A ladder of bounds on the lowest ¹A₁, ³A₁ and ³B₂ levels of BH₃⁶⁺ (75° rhombus, R = 1.25 bohr)

Two electrons move in the continuum around fixed nuclei: B, H(1), H(2) and H(3) go round a rhombus of side R, whose angle at B is 75°, where R = 1.25. In atomic units Ĥ = h₁ + h₂ + 1/r₁₂, with h = −∇²/2 − 5/r_B − 1/r_H(1) − 1/r_H(2) − 1/r_H(3). Energies omit the nuclear repulsion, 2·1/1.25 + 2·5/1.25 + 1/1.522 + 5/1.983 ≈ 12.778. The point group is C2v, with B at (0, 0, 0.50), H(1) at (0, 0.76, −0.50), H(2) at (0, 0, −1.49) and H(3) at (0, −0.76, −0.50). In each of the sectors ¹A₁ (totally symmetric), ³A₁ and ³B₂ (transforming like y), the levels are E₀ ≤ E₁ ≤ …, with each multiplet counted once. Enclose E₀.

Bounds are rounded outwards (lower ones and ρ down, upper ones up). Percentage gaps come from the printed numbers.

The simplest bound unites the centres. With the hydrogen-like g_A = −∇²/2 − 8/r_A, h = (5/8)g_B + (1/8)g_H(1) + (1/8)g_H(2) + (1/8)g_H(3), so dropping the repulsion and filling each g's shells gives at least −64 for singlets (1s²) and −40 for triplets (1s 2s). The states of h below −1.4 are counted by the eigenvalues above 1 of its Birman–Schwinger kernel. Expanding that in 2024 Sturmians, with a bound on the rest, shows that eigenvalue number 32 is at most 0.979, so there are only 31: 14×a₁ + 7×b₂ + 7×b₁ + 3×a₂. Gaussian orbitals |i⟩ approximate those, and 2×b₂ + 2×b₁ + 4×a₁ more allow for correlation. Bounds on their residuals prove h ≥ Σ eᵢ|i⟩⟨i| − 1.4(1 − P), where P projects on all 39. These are the main ones used below, with their radius about the centre of charge, their mean inverse distance from each kind of centre (which shows where they sit) and their e:

orbital | √⟨r²⟩ | ⟨1/r_B⟩ | ⟨1/r_H(1)⟩ | ⟨1/r_H(2)⟩ | e
1a₁ | 0.598 | 5.00 | 0.81 | 0.51 | −14.617
2a₁ | 0.932 | 1.19 | 1.20 | 0.83 | −6.100
1b₂ | 1.06 | 1.22 | 0.99 | 0.56 | −5.366
3a₁ | 1.4 | 1.33 | 0.59 | 0.40 | −4.647
4a₁ | 1.5 | 0.82 | 0.82 | 1.35 | −3.939
2b₂ | 1.4 | 0.86 | 0.97 | 0.66 | −3.628
5a₁ | 1.7 | 0.72 | 0.74 | 0.52 | −3.057
3b₂ | 2.2 | 0.63 | 0.55 | 0.39 | −2.696
4b₂ | 2.4 | 0.52 | 0.55 | 0.59 | −2.129

¹A₁ has 18·19/2 (a₁⊗a₁) + 9·10/2 (b₂⊗b₂) + 9·10/2 (b₁⊗b₁) + 3·4/2 (a₂⊗a₂) = 267 configurations. ³A₁ has 18·17/2 (a₁⊗a₁) + 9·8/2 (b₂⊗b₂) + 9·8/2 (b₁⊗b₁) + 3·2/2 (a₂⊗a₂) = 228 configurations. ³B₂ has 18·9 (a₁⊗b₂) + 9·3 (b₁⊗a₂) = 189 configurations. Without repulsion a configuration has its bare energy, the sum of its e. A state with an electron outside P is only known to lie above −14.617 − 1.4 = −16.017, a ceiling on every bound from these orbitals. Bazley's projection restores part of the repulsion: by Cauchy–Schwarz, 1/r₁₂ is at least the operator that is (Q r₁₂ Q)⁻¹ on a set Q of configurations and 0 elsewhere, so that replacement lowers every level.

Alone in Q, a configuration is lifted by 1/⟨r₁₂⟩, which is less than its true ⟨1/r₁₂⟩, while the others stay at their bare energies. The lowest few are:

sector | configuration | bare | ⟨r₁₂⟩ | bare + 1/⟨r₁₂⟩ | ⟨1/r₁₂⟩
¹A₁ | (1a₁)² | −14.617 − 14.617 = −29.234 | 0.4380 | −26.95 | 3.12
¹A₁ | 1a₁ 2a₁ | −14.617 − 6.100 = −20.717 | 1.129 | −19.83 | 1.19
¹A₁ | 1a₁ 3a₁ | −14.617 − 4.647 = −19.264 | 1.078 | −18.34 | 1.29
¹A₁ | 1a₁ 4a₁ | −14.617 − 3.939 = −18.556 | 1.742 | −17.98 | 0.817
³A₁ | 1a₁ 2a₁ | −14.617 − 6.100 = −20.717 | 1.166 | −19.86 | 1.01
³A₁ | 1a₁ 3a₁ | −14.617 − 4.647 = −19.264 | 1.114 | −18.37 | 1.07
³A₁ | 1a₁ 4a₁ | −14.617 − 3.939 = −18.556 | 1.758 | −17.99 | 0.726
³A₁ | 1a₁ 5a₁ | −14.617 − 3.057 = −17.674 | 1.704 | −17.09 | 0.689
³B₂ | 1a₁ 1b₂ | −14.617 − 5.366 = −19.983 | 1.079 | −19.06 | 1.11
³B₂ | 1a₁ 2b₂ | −14.617 − 3.628 = −18.245 | 1.511 | −17.58 | 0.816
³B₂ | 1a₁ 3b₂ | −14.617 − 2.696 = −17.313 | 2.061 | −16.83 | 0.605
³B₂ | 1a₁ 4b₂ | −14.617 − 2.129 = −16.746 | 2.432 | −16.33 | 0.511

With Q made of all configurations of the lowest orbitals (50 s in all), each sector's first two levels are bounded as follows:

orbitals | size of Q in ¹A₁ | E₀ ≥ | E₁ ≥ | size of Q in ³A₁ | E₀ ≥ | E₁ ≥ | size of Q in ³B₂ | E₀ ≥ | E₁ ≥
1 | 1 | −26.951 | −20.717 | 0 | −20.717 | −19.264 | 0 | −19.983 | −18.245
2 | 3 | −26.920 | −19.812 | 1 | −19.860 | −19.264 | 0 | −19.983 | −18.245
3 | 4 | −26.919 | −19.810 | 1 | −19.860 | −19.264 | 2 | −19.055 | −18.245
4 | 5 | −26.916 | −19.808 | 1 | −19.860 | −19.264 | 2 | −19.055 | −18.245
6 | 12 | −26.865 | −19.765 | 6 | −19.824 | −18.358 | 4 | −19.050 | −18.245
9 | 21 | −26.858 | −19.758 | 12 | −19.818 | −18.358 | 10 | −19.030 | −17.545
13 | 34 | −26.853 | −19.752 | 21 | −19.814 | −18.353 | 21 | −19.008 | −17.544
31 | 167 | −26.826 | −19.732 | 136 | −19.800 | −18.316 | 119 | −18.996 | −17.515
35 | 214 | −26.797 | −19.718 | 179 | −19.791 | −18.313 | 152 | −18.990 | −17.487
39 | 267 | −26.549 | −19.670 | 228 | −19.767 | −18.263 | 189 | −18.955 | −17.476

For a normalized ψ of K symmetrized correlated Gaussians, λ = ⟨Ĥ⟩ is an upper bound and r = (Ĥ − λ)ψ is the residual. If λ < ρ ≤ E₁, then (Ĥ − E₀)(Ĥ − ρ) ≥ 0, which gives Temple's E₀ ≥ λ − ‖r‖²/(ρ − λ). Even with half its kinetic energy, h is certified to stay above −30. So with T the electrons' kinetic energy and any s > 0, Ĥ + c ≥ (T + s)/2 for c = 60 + s/2. Dividing the product by Ĥ + c discounts the residual's short wavelengths, and gives the weighted bound E₀ ≥ λ − μ(ρ + c)/(ρ − λ) for a certified μ ≥ 2⟨r|(T + s)⁻¹|r⟩. Both norms are rounded up far enough to cover the rounding of λ.

¹A₁ has ρ = −19.67, s = 20 and c = 70:

K | λ | ‖r‖² | μ | Temple's bound | weighted bound | seconds
2 | −25.726 | 299 | 1.10 | −75.1 | −34.868 | 0.1
4 | −26.136 | 187 | 0.262 | −55.1 | −28.176 | 0.3
8 | −26.242 | 97.9 | 0.0342 | −41.2 | −26.504 | 0.5
16 | −26.2548 | 43.5 | 0.00416 | −32.87 | −26.2866 | 1.2
32 | −26.25639 | 14.9 | 0.000334 | −28.52 | −26.25895 | 2.9
64 | −26.256526 | 5.01 | 1.95×10⁻⁵ | −27.018 | −26.256676 | 9.2
128 | −26.2565328 | 2.78 | 2.21×10⁻⁶ | −26.679 | −26.2565497 | 31

In the last row ρ − λ = 6.5865328, so the weighted bound subtracts 2.21×10⁻⁶·50.33/6.5865328 ≤ 0.0000169.

³A₁ has ρ = −18.263, s = 20 and c = 70:

K | λ | ‖r‖² | μ | Temple's bound | weighted bound | seconds
4 | −19.587 | 88.0 | 0.115 | −86.1 | −24.081 | 0.3
8 | −19.686 | 91.3 | 0.0901 | −83.9 | −22.962 | 0.6
16 | −19.732 | 38.3 | 0.0223 | −45.9 | −20.518 | 1.5
32 | −19.744 | 21.9 | 0.00446 | −34.6 | −19.900 | 3.1
64 | −19.7460 | 8.54 | 0.000446 | −25.51 | −19.7616 | 9.3
128 | −19.74621 | 4.60 | 5.06×10⁻⁵ | −22.85 | −19.74798 | 30
256 | −19.746233 | 2.47 | 8.83×10⁻⁶ | −21.42 | −19.746542 | 110

In the last row ρ − λ = 1.483233, so the weighted bound subtracts 8.83×10⁻⁶·51.737/1.483233 ≤ 0.000309.

³B₂ has ρ = −17.476, s = 20 and c = 70:

K | λ | ‖r‖² | μ | Temple's bound | weighted bound | seconds
4 | −18.760 | 127 | 0.236 | −117.7 | −28.414 | 0.3
8 | −18.887 | 62.6 | 0.0602 | −63.3 | −21.128 | 0.7
16 | −18.920 | 42.0 | 0.0155 | −48.1 | −19.484 | 1.6
32 | −18.9274 | 16.3 | 0.00229 | −30.2 | −19.0103 | 3.7
64 | −18.92842 | 6.52 | 0.000232 | −23.42 | −18.93681 | 9.9
128 | −18.92850 | 2.95 | 3.02×10⁻⁵ | −20.96 | −18.92960 | 31
256 | −18.928517 | 2.35 | 8.13×10⁻⁶ | −20.55 | −18.928811 | 110

In the last row ρ − λ = 1.452517, so the weighted bound subtracts 8.13×10⁻⁶·52.524/1.452517 ≤ 0.000294.

Here are the lower bounds together. In brackets is each one's gap to the best upper bound, relative to the ionization energy (the ion's ground energy, from a separate trial function, less this level's upper bound: −14.610 + 26.256 = 11.646 for ¹A₁, −14.610 + 19.746 = 5.136 for ³A₁, −14.610 + 18.928 = 4.318 for ³B₂).

method | ¹A₁ | ³A₁ | ³B₂
united centres | −64 (324%) | −40 (394%) | −40 (488%)
bare | −29.234 (26%) | −20.717 (19%) | −19.983 (24%)
Bazley, one configuration | −26.951 (6.0%) | −19.860 (2.2%) | −19.057 (3.0%)
Bazley, 39 orbitals | −26.549 (2.5%) | −19.767 (0.40%) | −18.955 (0.61%)
Temple | −26.679 (3.6%) | −21.42 (33%) | −20.55 (38%)
weighted | −26.2565497 (0.00015%) | −19.746542 (0.0060%) | −18.928811 (0.0068%)
E₀ ∈ | [−26.2565497, −26.2565328] | [−19.746542, −19.746233] | [−18.928811, −18.928517]

³A₁ − ¹A₁ is in [6.5099908, 6.5103167], and the first row whose bound on ³A₁ proves that order is "bare". ³B₂ − ¹A₁ is in [7.3277218, 7.3280327], and the first row whose bound on ³B₂ proves that order is "bare". Adding at least 12.778 for the centres puts ¹A₁ above −13.479, at least 8.493 above separated ground-state B³⁺ + H⁺ + H⁺ + H⁺ (at most −(5 − 5/16)² ≤ −21.972, by a screened 1s² trial function). Adding at least 12.778 for the centres puts ³A₁ above −6.969, at least 6.031 above separated ground-state B⁴⁺ + H + H⁺ + H⁺ (−25/2 − 1/2 = −13). The lowest triplet is ³A₁, as the same methods give ³B₂ ≥ −18.928811, ³B₁ ≥ −18.588 and ³A₂ ≥ −16.951. The last trial functions have these means, which are not bounds (Σ runs over the electrons, and equivalent centres are averaged):

state | kinetic energy | r₁₂ | 1/r₁₂ | Σ1/r_B | Σ1/r_H(1) | Σ1/r_H(2)
¹A₁ | 21.979 | 0.484 | 2.809 | 9.360 | 1.614 | 1.015
³A₁ | 14.936 | 1.28 | 0.912 | 6.038 | 2.002 | 1.404
³B₂ | 14.982 | 1.21 | 0.983 | 6.025 | 1.839 | 1.090